Casimir bounds for V₃Cr₂ as a square pyramid

Sites 1, 3, 5 are V⁴⁺ (s = 1/2); sites 2, 4 are Cr³⁺ (s = 3/2). H = Σ J Sᵢ·Sⱼ over 8 bonds (model values, cm⁻¹):
J = 40 on 1–5, 3–5
J = 20 on 1–2, 1–4, 2–3, 3–4
J = 10 on 2–5, 4–5
Bound E₀, the lowest of its 128 energies, by splitting H into solvable pieces.

Bounds are rounded outwards (lower ones down, upper ones up). Gaps, the slack and its shares come from the printed numbers.

If H is a sum of pieces, E₀ is at least the sum of their lowest eigenvalues. S(A) sums the spins on the sites A, so S(A)² = Σ s(s+1) + 2Σ Sᵢ·Sⱼ. Two such spins of sizes a and b, coupled to c (written a ⊗ b → c), have S(A)·S(B) = [c(c+1) − a(a+1) − b(b+1)]/2. Images are under the 4 symmetries generated by (2 4) and (1 3).

Minimizing each bond, E₀ ≥ −4×20×(1/2)×(3/2 + 1) − 2×40×(1/2)×(1/2 + 1) − 2×10×(1/2)×(3/2 + 1) = −185. That would need S₅·S(1,2,3,4) = −2×0.75 − 2×1.25 = −4, below its minimum −2.5.

A star is a site with some of its neighbours. A linear program shares the couplings among stars:
  20 S₁·S(2,4,5) ≥ −20×(1/2)×(7/2 + 1) = −45; likewise S₃·S(2,4,5)
  10 S₅·S(1,2,3) ≥ −10×(1/2)×(5/2 + 1) = −17.5; likewise S₅·S(1,3,4)
Pairs in several pieces get their full J: 20 + 2×10 = 40 on 1–5 (and pairs equivalent by symmetry). So E₀ ≥ −2×45 − 2×17.5 = −125. Triangles such as S(1,2,5)² gain nothing. Bicliques such as S(1,3)·S(2,4,5) gain nothing.

S(A)², S(B)² and S(A)·S(B) commute, so mixed pieces are solvable too, bonded or not:
  10 S(2,4)·S(1,3,5) + 15 S(1,3,5)² is least at 3 ⊗ 1/2 → 5/2: 10×(−2) + 15×0.75 = −8.75
  10 S₁·S(2,4,5) ≥ −10×(1/2)×(7/2 + 1) = −22.5; likewise S₃·S(2,4,5)
  −30 S₁·S₃ ≥ −30×(1/2)×(1/2) = −7.5
Pairs in several pieces get their full J: 2×10 = 20 on 1–2; 30 − 30 = 0 on 1–3; 30 + 10 = 40 on 1–5 (and pairs equivalent by symmetry). Subtract the squares' s(s+1) terms, 45×0.75 = 33.75. So E₀ ≥ −8.75 − 2×22.5 − 7.5 − 33.75 = −95.

Any state's mean energy bounds E₀ from above. A collinear state with 2, 4, 5 down frustrates 2–5, 4–5 and gives −4×15 − 2×10 + 2×7.5 = −65. In a coupled state Sᵢ acts as gᵢS(A) (projection theorem), with g = 1 at first. Joining A to B adds the energy K times the product S(A)·S(B), where K = Σ J gᵢgⱼ over the bonds between them:
  Align S(1,3) to 1: g = 1/2.
  Align S(2,4,5) to 7/2: g = 1/7 for s = 1/2 and 3/7 for s = 3/2, inner bonds 2×10×0.75 = 15.
  S(1,3) with S(2,4,5), 1 ⊗ 7/2 → 5/2: product (8.75 − 2 − 15.75)/2 = −4.5, K = 4×20×(3/7)×(1/2) + 2×40×(1/7)×(1/2) = 160/7, energy −720/7.
So E₀ ≤ 15 − 720/7 = −615/7, with S = 5/2.

method | certified E₀ | relative gap to −90.894
8 bonds | ≥ −185.000 | 104%
+ 27 stars | ≥ −125.000 | 38%
+ 4 triangles | ≥ −125.000 | 38%
+ 7 bicliques | ≥ −125.000 | 38%
4 pieces as above | ≥ −95.000 | 4.5%
SDP, ⟨O†O⟩ ≥ 0 for O linear in the spins (5 moments, <0.1 s) | ≥ −160.624 | 77%
SDP, O quadratic (16 moments, <0.1 s) | ≥ −91.144 | 0.28%
collinear | ≤ −65.000 | 28%
coupled | ≤ −87.857 | 3.3%
diagonalization (blocks ≤ 8, <0.1 s) | −90.895 to −90.894 | 0

Uncertified ⟨Sᵢ·Sⱼ⟩, averaged over images, in the ground state (coupled state in brackets): −0.86 (−0.96) on 1–2, −0.44 (−0.32) on 1–5, 0.66 (0.75) on 2–5. The last split's slack, −90.894 + 95 = 4.106, divides among its pieces by how far their means in that state (from unrounded correlations) exceed their minima:
piece | mean | minimum | share with images
10 S(2,4)·S(1,3,5) + 15 S(1,3,5)² | −6.52 | −8.75 | 54%
10 S₁·S(2,4,5) | −21.56 | −22.5 | 46%
−30 S₁·S₃ | −7.5 | −7.5 | 0%

Diagonalization finds S = 5/2 for the ground state. It puts other total spins, led by 3/2, above −80.001, so at least 10.893 cm⁻¹ higher.